Vibrational levels v = 0 to 6 of ¹¹B²⁸Si⁻

The ³Π state of ¹¹B²⁸Si⁻, not rotating and with electron spin ignored, is modelled in cm⁻¹ on the whole line by

H = −5.462 d²/dx² + V, V = 28990y² + 400y³ − 900y⁴ + 1100y⁵ + 3500y⁶, y = 1 − e⁻ˣ < 1.

Here x = 1.6(r − 1.875) for a bond length r in Å, and the reduced mass 7.9004 u gives the kinetic coefficient K = 5.462. V was fitted to CCSD(T)/def2-TZVPPD energies from 1.61 to 2.28 Å (rms error 2 cm⁻¹ about its unrounded minimum) and made to keep a single well outside that range; the rounded numbers define H.

Enclose the eigenvalues E₀ < … < E₆. Could a single Morse curve have these 7 levels? All claims are about this model, not about experiment.

Bounds, including derived ones and any figure marked "at least", are rounded outwards (lower ones down, upper ones up). Unless stated otherwise, widths and differences come from the printed numbers.

A lower bound on E₆ from a trial function needs one on E₇ first. The Morse curve M = 28800(y + 0.002)² − 14 lies under V, since V − M ≈ 13.88 − 115.2y + 190y² + 400y³ − 900y⁴ + 1100y⁵ + 3500y⁶ is never negative for y ≤ 1 (Sturm's theorem). Its levels, 794.8219(v + ½) − 5.462(v + ½)² − 14, are lower bounds by the min–max principle: E₀ ≥ 382.0, E₁ ≥ 1165.9, E₂ ≥ 1938.9, E₃ ≥ 2700.9, E₄ ≥ 3452.0, E₅ ≥ 4192.2, E₆ ≥ 4921.5 and E₇ ≥ 5639.9.

As trial functions take φ_v = exp(−(72.37 − v)x − 72.8e⁻ˣ) L_v^(144.74 − 2v)(145.6e⁻ˣ), with L a Laguerre polynomial. They are the eigenfunctions of a Morse curve close to 28948(y + 0.000962)², and their mean energies ε and variances σ² are rational. Kato's inequalities, ε − σ²/(β − ε) ≤ E_v ≤ ε + σ²/(ε − α) for E_(v−1) ≤ α < ε < β ≤ E_(v+1), pass each level's best bound so far to its neighbour. Going down, the first step is 4944.0225 − 99.878/(5639.9 − 4944.0225) for E₆. Going up from E₀ ≤ 396.484, the first step is 1181.2268 + 34.88/784.7428 for E₁.

v | ε | σ² | lower | upper
0 | 396.4837 | 15.25 | 396.464 | 396.484
1 | 1181.2268 | 34.88 | 1181.181 | 1181.272
2 | 1955.0251 | 38.06 | 1954.975 | 1955.075
3 | 2718.0464 | 33.16 | 2718.002 | 2718.090
4 | 3470.4517 | 31.36 | 3470.409 | 3470.494
5 | 4212.3947 | 47.24 | 4212.330 | 4212.459
6 | 4944.0225 | 99.878 | 4943.879 | 4944.160

Lehmann's method uses all functions at once: if (H − λ)(H − 5639.9) is negative on a j-dimensional space, at least j levels lie between λ and 5639.9, and as at most 7 lie below that, E_(7−j) > λ. Take exp(−(66.37 + k)x − 72.8e⁻ˣ) for k = 0, …, N − 1, which span φ₀ to φ₆ at N = 7. With Ritz values from above, the widths for some of the levels, in parts per million of the fundamental (784.8 cm⁻¹), are as follows. The first row is the table above, and the others are taken before rounding. Only the first row's time includes optimizing the exponents.

functions | E₀ | E₁ | E₃ | E₄ | E₅ | E₆ | time
one each | 25 | 120 | 110 | 110 | 160 | 360 | 700 ms
N = 7 | <0.001 | 0.015 | 2.1 | 12 | 34 | 160 | 10 ms
N = 11 | <0.001 | <0.001 | <0.001 | 0.013 | 0.24 | 3.8 | 10 ms
N = 15 | <0.001 | <0.001 | <0.001 | <0.001 | <0.001 | <0.001 | 10 ms

For v = 2 and 3, ε is provably below E_v (by up to 0.0052), so the mean alone would have been a false upper bound. The best of these enclosures for ¹¹B²⁸Si⁻, rounded outwards, are:

v | E_v | E_v − 2E_(v−1) + E_(v−2)
0 | [396.46490, 396.46491] | –
1 | [1181.22101, 1181.22102] | –
2 | [1955.02788, 1955.02789] | [−10.94926, −10.94922]
3 | [2718.05155, 2718.05156] | [−10.78322, −10.78318]
4 | [3470.45055, 3470.45056] | [−10.62469, −10.62465]
5 | [4212.37567, 4212.37568] | [−10.47390, −10.47386]
6 | [4943.96985, 4943.96986] | [−10.33096, −10.33092]

A Morse spectrum has equal second differences, so these levels are not one. Extrapolating it from the lowest three gives 15E₂ − 24E₁ + 10E₀ for v = 6. That lies in [4940.76272, 4940.76321], and is too low by at least 3.2 cm⁻¹.

Gaps and ratios use the printed bounds unless stated. Intermediate decimals and uncertified values are each rounded from full precision.